Lowest level of a quantum-well structure with 200 meV barriers

In this cross-section the outer rectangles reach to infinity. The inner columns are 4, 6 and 3 nm wide, and the inner rows, from the top, 5 and 6 nm high.

  1   [2]   3   [4]   5
 [6]  [7]  [8]  [9]  10
 11   12  [13] [14]  15
 16   17   18   19   20

Brackets mark the well material, with V = 0 and effective mass m = 0.1. Elsewhere V = 200 meV and m = 0.1. Bound the lowest level E of −∇·c∇ + V in the plane, where c = (38.1/m) meV·nm², and its binding energy below the continuum of the quantum wells. Then bound the probabilities of some well-occupied rectangles.

Bounds, including those on the binding energy and probabilities, are rounded outwards (lower ones down, upper ones up). Gaps, binding energies and the probabilities' ranges come from the printed bounds.

In meV and nm, c = 381.0 throughout. Motion along any one column or row costs at least that line's one-dimensional lowest level ε.

line | well widths | ε ≥
column 1, 6, 11, 16 | 5 nm | 59.9
column 2, 7, 12, 17 | unbounded | 0
column 3, 8, 13, 18 | 11 nm | 19.7
column 4, 9, 14, 19 | unbounded | 0
column 5, 10, 15, 20 | no well | 200
row 1, 2, 3, 4, 5 | 4 nm and 3 nm | 77.1
row 6, 7, 8, 9, 10 | unbounded | 0
row 11, 12, 13, 14, 15 | 9 nm | 26.8
row 16, 17, 18, 19, 20 | no well | 200

The outermost lines put the continuum's edge between 59.9316 and 59.9317. With ε as the potential along the other axis, and c throughout, the adiabatic bound is E ≥ 23.7 by columns and 28.0 by rows. Hard walls around a 9×11 nm rectangle give E ≤ 381.0×202π²/9801 ≤ 77.6, too high to show binding.

Hersch's method gives each shared border its own number p, and adds p∫ψ² over that border to the energy on one side and −p∫ψ² on the other, which changes nothing in total. Each rectangle then separates into intervals with these Robin coefficients at their ends (c∂ψ/∂n + pψ = 0), and E is at least the lowest rectangle's level. The table gives each interval's two coefficients and its ground state, with rounded constants and coordinates measured within the rectangle, and adds up the exact levels, each rounded down.

rectangle | x ends: ground state | y ends: ground state | level ≥
1 | (open, −188): exp(0.493x) | (−162, open): exp(−0.425y) | 200 − 92.8 − 68.9 = 38.3
2 | (188, 124): cos(0.396x − 0.89) | (−90, open): exp(−0.236y) | 59.6 − 21.3 = 38.3
3 | (−124, −86): cosh(0.363(6−x) − 0.73) | (−206, open): exp(−0.541y) | 200 − 50.3 − 111.4 = 38.3
4 | (86, 230): cos(0.459x − 0.46) | (−126, open): exp(−0.331y) | 80.3 − 41.7 = 38.6
5 | (−230, open): exp(−0.604x) | (−90, open): exp(−0.236y) | 200 − 138.9 − 21.3 = 39.8
6 | (open, −76): exp(0.199x) | (242, 162): sin(0.376y + 0.53) | −15.2 + 53.9 = 38.7
7 | (76, −38): sin(0.0667x + 0.32) | (152, 90): cos(0.311y − 0.91) | 1.6 + 36.9 = 38.5
8 | (38, 46): cos(0.182x − 0.50) | (18, 206): sin(0.260(5−y) + 0.45) | 12.5 + 25.8 = 38.3
9 | (−46, 256): sin(0.255(3−x) + 0.36) | (−6, 126): sin(0.192(5−y) + 0.53) | 24.8 + 14.1 = 38.9
10 | (−256, open): exp(−0.672x) | (−2, 90): cos(0.179y + 0.029) | 200 − 172.1 + 12.1 = 40.0
11 | (open, −52): exp(0.136x) | (158, −242): cosh(0.635y + 0.78) | 200 − 7.1 − 153.8 = 39.1
12 | (52, −192): cosh(0.514x + 0.27) | (130, −152): cosh(0.399y + 1.3) | 200 − 100.6 − 60.8 = 38.6
13 | (192, 54): sin(0.264x + 0.48) | (266, −18): sin(0.177y + 0.25) | 26.4 + 11.9 = 38.3
14 | (−54, 258): sin(0.230(3−x) + 0.33) | (260, 6): sin(0.221y + 0.31) | 20.2 + 18.6 = 38.8
15 | (−258, open): exp(−0.677x) | (180, 2): sin(0.200y + 0.40) | 200 − 174.8 + 15.1 = 40.3
16 | (open, −190): exp(0.499x) | (open, −158): exp(0.415y) | 200 − 94.8 − 65.6 = 39.6
17 | (190, −210): cosh(0.552x + 1.5) | (open, −130): exp(0.341y) | 200 − 116.1 − 44.4 = 39.5
18 | (210, 44): sin(0.259x + 0.44) | (open, −266): exp(0.698y) | 200 + 25.4 − 185.8 = 39.6
19 | (−44, 170): sin(0.209(3−x) + 0.44) | (open, −260): exp(0.682y) | 200 + 16.6 − 177.5 = 39.1
20 | (−170, open): exp(−0.446x) | (open, −180): exp(0.472y) | 200 − 75.9 − 85.1 = 39.0

Hence E ≥ 38.3, set by rectangles 1, 2, 3, 8 and 13. Subdividing tightens this. Each row below uses the optimal p on its grid for the lower bound, and Rayleigh–Ritz with piecewise biquadratic functions for the upper one. Those end in exponential tails.

parts per inner side | per open side | numbers p | lower | upper | gap/binding | time
1 | 1 | 31 | 38.55 | 40.73 | 11% | 7 ms
2 | 2 | 142 | 39.31 | 39.85 | 2.7% | 20 ms
4 | 4 | 604 | 39.61 | 39.76 | 0.74% | 40 ms
8 | 8 | 2488 | 39.710 | 39.746 | 0.18% | 0.2 s
16 | 17 | 10676 | 39.7358 | 39.7445 | 0.043% | 1.1 s

It binds by 20.1871 to 20.1959 meV (the table divides by the first), where the adiabatic bound allows 32.0 and the certificate 21.7.

Add a potential ±v where the ground state has probability P. As a trial state it gives E(±v) ≤ E ± vP, so with E ≤ 39.7445, Hersch's lower bounds on E(+v) and E(−v) confine P.

place | v | E(+v) ≥ | E(−v) ≥ | proved range of P | best trial state
8 | 2 | 40.3690 | 39.0378 | 31.2% to 35.4% | 33.3%
13 | 2 | 40.2762 | 39.1239 | 26.5% to 31.1% | 28.8%
7 | 2 | 39.9077 | 39.5039 | 8.1% to 12.1% | 10.0%
14 | 5 | 40.1003 | 39.2900 | 7.1% to 9.1% | 8.1%
the barrier | 5 | 39.9890 | 39.4243 | 4.8% to 6.5% | 5.7%